Quantum Max Cut on a triangle-free graph with 12 vertices and 19 edges

On 12 qubits, hᵢⱼ = (1 − SWAPᵢⱼ)/2 projects on a singlet. Bound the top eigenvalue λ of Σ hᵢⱼ over the 19 edges 1–2, 1–4, 2–3, 2–5, 3–4, 3–7, 4–5, 4–8, 5–6, 5–9, 6–7, 6–12, 7–8, 8–9, 8–11, 9–10, 9–12, 10–11, 11–12.

Bounds are rounded outwards (lower ones down, upper ones up). Percentages come from the printed bounds, and the share of λ that the matching achieves is rounded down.

Any state's score bounds λ from below. A maximum cut, {1,3,5,8,10,12} | {2,4,6,7,9,11}, misses 6–7, and scores 18/2 as a product state. Singlets on the matching 1–4, 2–5, 3–7, 6–12, 8–11, 9–10 leave 1/4 on the other edges, and score 6 + 13/4 = 9.25.

From above, a star of d edges has Σh ≤ (d+1)/2, so the positive parts of 2⟨h⟩ − 1 form a fractional matching. Its dual, yᵢ + yⱼ ≥ 1 with y = 1 on {2,4,6,7,9,11} (0 elsewhere), gives λ ≤ (19 + 6)/2 = 12.5.

Squares of Hermitian operators are nonnegative, and expand by h² = h and {hᵢⱼ, hᵢₖ} = (hᵢⱼ + hᵢₖ − hⱼₖ)/2. Images are under (1 10)(2 11)(3 12)(4 9)(5 8)(6 7).
  (2 − (h₁,₂ + h₂,₃ + h₂,₅))² = 4 − 2(h₁,₂ + h₂,₃ + h₂,₅) − 0.5(h₁,₃ + h₁,₅ + h₃,₅), weight 50, 2 images
  (5 − 2(h₁,₄ + h₃,₄ + h₄,₅ + h₄,₈))² = 25 − 10(h₁,₄ + h₃,₄ + h₄,₅ + h₄,₈) − 2(h₁,₃ + h₁,₅ + h₁,₈ + h₃,₅ + h₃,₈ + h₅,₈), weight 10, 2 images
  (5 − 3(h₃,₇ + h₇,₈) − h₆,₇)² = 25 − 15(h₃,₇ + h₇,₈) − 6h₆,₇ − 1.5(h₃,₆ + h₆,₈) − 4.5h₃,₈, weight 3, 2 images
  (7 − 4(h₃,₇ + h₇,₈) − 2h₆,₇)² = 49 − 28(h₃,₇ + h₇,₈) − 16h₆,₇ − 4(h₃,₆ + h₆,₈) − 8h₃,₈, weight 2, 2 images
The weighted sum is ≥ 0, with constant 2×50×4 + 2×10×25 + 2×3×25 + 2×2×49 = 1246. Dropping non-edges, each coefficient of −h should reach 100:
  1–2, 10–11: 50×2 = 100
  1–4, 9–10: 10×10 = 100
  2–3, 11–12: 50×2 = 100
  2–5, 8–11: 50×2 = 100
  3–4, 9–12: 10×10 = 100
  3–7, 6–12: 3×15 + 2×28 = 101
  4–5, 8–9: 10×10 = 100
  4–8, 5–9: 10×10 = 100
  5–6, 7–8: 3×15 + 2×28 = 101
  6–7: 2×3×6 + 2×2×16 = 100
So λ ≤ 1246/100 = 12.46.

Diagonalization certifies 11.5580 ≤ λ ≤ 11.5581. Measured from the lower end, the stars are 8.2% off and these squares 7.8%. At level k of a hierarchy, a semidefinite program finds the best sum of squares of degree-k polynomials in Paulis or swaps:
  Pauli level 1 (36 moments): λ ≤ 17.6320, 53% off
  swap level 1 (801 moments, 0.3 s): λ ≤ 11.7539, 1.7% off
  Pauli level 2 (801 moments, 0.7 s): λ ≤ 11.6246, 0.58% off

Uncertified ⟨h⟩ at swap level 1 (in brackets, the top eigenstate), for one edge of each symmetry class: 0.75 (0.77) on 1–2, 0.68 (0.65) on 1–4, 0.58 (0.58) on 2–3, 0.58 (0.55) on 2–5, 0.59 (0.59) on 3–4, 0.74 (0.76) on 3–7, 0.55 (0.55) on 4–5, 0.57 (0.59) on 4–8, 0.66 (0.66) on 5–6, 0.36 (0.19) on 6–7. The relaxation puts 17.508 on the 55 pairs within {1…9,11,12}, where a total spin ≥ 1/2 allows (11 − 1)(11 + 3)/8 = 17.5. That constraint with its symmetry images gains almost nothing.

Total spin 6 scores 0. For each lower total spin S, the top eigenvalue, and its bound from swap level 1 with ⟨hS²⟩ = S(S+1)⟨h⟩ imposed:
  S = 5, irrep [11,1], dimension 12 − 1 = 11: x/2 ≈ 3.389, where x³ − 12x² + 41x − 38 = 0; bound 3.390
  S = 4, irrep [10,2], dimension 66 − 12 = 54: 6.162; bound 6.347
  S = 3, irrep [9,3], dimension 220 − 66 = 154: 8.301; bound 8.634
  S = 2, irrep [8,4], dimension 495 − 220 = 275: 9.919; bound 10.292
  S = 1, irrep [7,5], dimension 792 − 495 = 297: 11.006; bound 11.357
  S = 0, irrep [6,6], dimension 924 − 792 = 132: 11.558; bound 11.727
Only S = 0 has a bound reaching λ.

By the printed squares alone, the matching achieves 9.25/12.46 ≥ 74.2% of λ.